A sum of squares for a compass model on an infinite chain with third-neighbour bonds

Each site has a spin ½ with Pauli matrices X, Y, Z, and a string is a product of these. H is the sum of h over all shifts of the site numbers. Enclose the ground-state energy per site, e₀, for
  (a) h = −3Z₁Z₂ − X₁X₄
  (b) h = 2Z₁Z₂ + X₁X₄

Bounds are rounded outwards (lower ones down, upper ones up). Unless stated otherwise, percentages come from the rounded numbers as printed.

(a) Giving each term its own lowest eigenvalue, e₀ ≥ −4. The aim is to write the energy as a constant plus squares A†A, whose means cannot be negative. H is unchanged by shifts. Average the ground state over them, and write ≃ between operators that then have equal means. In A†A, two strings with real coefficients leave a cross term only if they commute, and a relative factor i reverses that. Take
  A₁ = 4X₁X₄ − X₂X₅ + 4iX₁Z₃Y₄
    A₁†A₁ = 33 − 8X₁X₂X₄X₅ − 32Z₃Z₄ ≃ 33 − 8X₁X₂X₄X₅ − 32Z₁Z₂
  A₂ = 5 − X₁X₄ − X₂X₅ − 5Z₄Z₅
    A₂² = 52 − 10X₁X₄ − 10X₂X₅ − 50Z₄Z₅ + 2X₁X₂X₄X₅ ≃ 52 − 20X₁X₄ − 50Z₁Z₂ + 2X₁X₂X₄X₅
Let W = A₁†A₁ + 4A₂², and compare it with the energy term by term:
operator | coefficient in W | in 80h
Z₁Z₂ | −32 + 4·(−50) = −232 | −240
X₁X₄ | 4·(−20) = −80 | −80
X₁X₂X₄X₅ | −8 + 4·2 = 0 | 0
1 | 33 + 4·52 = 241 | 0
So 80h ≃ W − 241 − 8Z₁Z₂. As ⟨W⟩ ≥ 0 and no string's mean exceeds 1 in size, e₀ ≥ (−241 − 8)/80 = −3.1125.

For an upper bound, take the uniform mixture with Z₁Z₂ = Z₂Z₃ = 1, repeated every two sites. Only products of the fixed strings have nonzero means, so ⟨X₁X₄⟩ = ⟨X₂X₅⟩ = 0. The terms of h and of its shift by 1 give e₀ ≤ [−3 − 3]/2 = −3.

Hence −3.1125 ≤ e₀ ≤ −3, a gap of 3.8% of the trial energy's depth below the spectrum's mean (at 0). A ring of 12 sites gives −3.042 (uncertified). Of the unrounded lower bound's slack in that ring, in shares rounded to add up, the squares in turn hold 25%, 73%, and the leftover terms 2%.

(b) Term by term, e₀ ≥ −3. Average as before. Take
  A₁ = 6 + 2X₁X₄ + X₂X₅ + 2Z₃Z₄ + 3Z₄Z₅ − Z₂Z₄
    A₁² = 55 + 24X₁X₄ + 12X₂X₅ + 24Z₃Z₄ + 36Z₄Z₅ − 12Z₂Z₄ + 4X₁X₂X₄X₅ + 4X₂Z₃Z₄X₅ + 12Z₃Z₅ − 4Z₂Z₃ − 6Z₂Z₅ ≃ 55 + 36X₁X₄ + 56Z₁Z₂ + 4X₁X₂X₄X₅ + 4X₁Z₂Z₃X₄ − 6Z₁Z₄
  A₂ = 4X₁X₄ − Z₂Z₃ − X₂X₅ − 4iX₁Z₃Y₄
    A₂†A₂ = 34 − 8X₁Z₂Z₃X₄ − 8X₁X₂X₄X₅ + 32Z₃Z₄ ≃ 34 − 8X₁Z₂Z₃X₄ − 8X₁X₂X₄X₅ + 32Z₁Z₂
Let W = 2A₁² + A₂†A₂:
operator | in W | in 72h
Z₁Z₂ | 2·56 + 32 = 144 | 144
X₁X₄ | 2·36 = 72 | 72
X₁X₂X₄X₅ | 2·4 − 8 = 0 | 0
X₁Z₂Z₃X₄ | 2·4 − 8 = 0 | 0
Z₁Z₄ | 2·(−6) = −12 | 0
1 | 2·55 + 34 = 144 | 0
So 72h ≃ W − 144 + 12Z₁Z₄. Thus e₀ ≥ (−144 − 12)/72 = −13/6 ≥ −2.1667.

For an upper bound, take the uniform mixture with Z₁Z₂ = Z₂Z₃ = −1, repeated every two sites. Then ⟨X₁X₄⟩ = ⟨X₂X₅⟩ = 0. The terms of h and of its shift by 1 give e₀ ≤ [2·(−1) + 2·(−1)]/2 = −2.

Hence −2.1667 ≤ e₀ ≤ −2, a gap of 8.3% of the trial energy's depth below the spectrum's mean (at 0). A ring of 12 sites gives −2.065. The squares hold 71%, 26%, and the leftover terms 3%.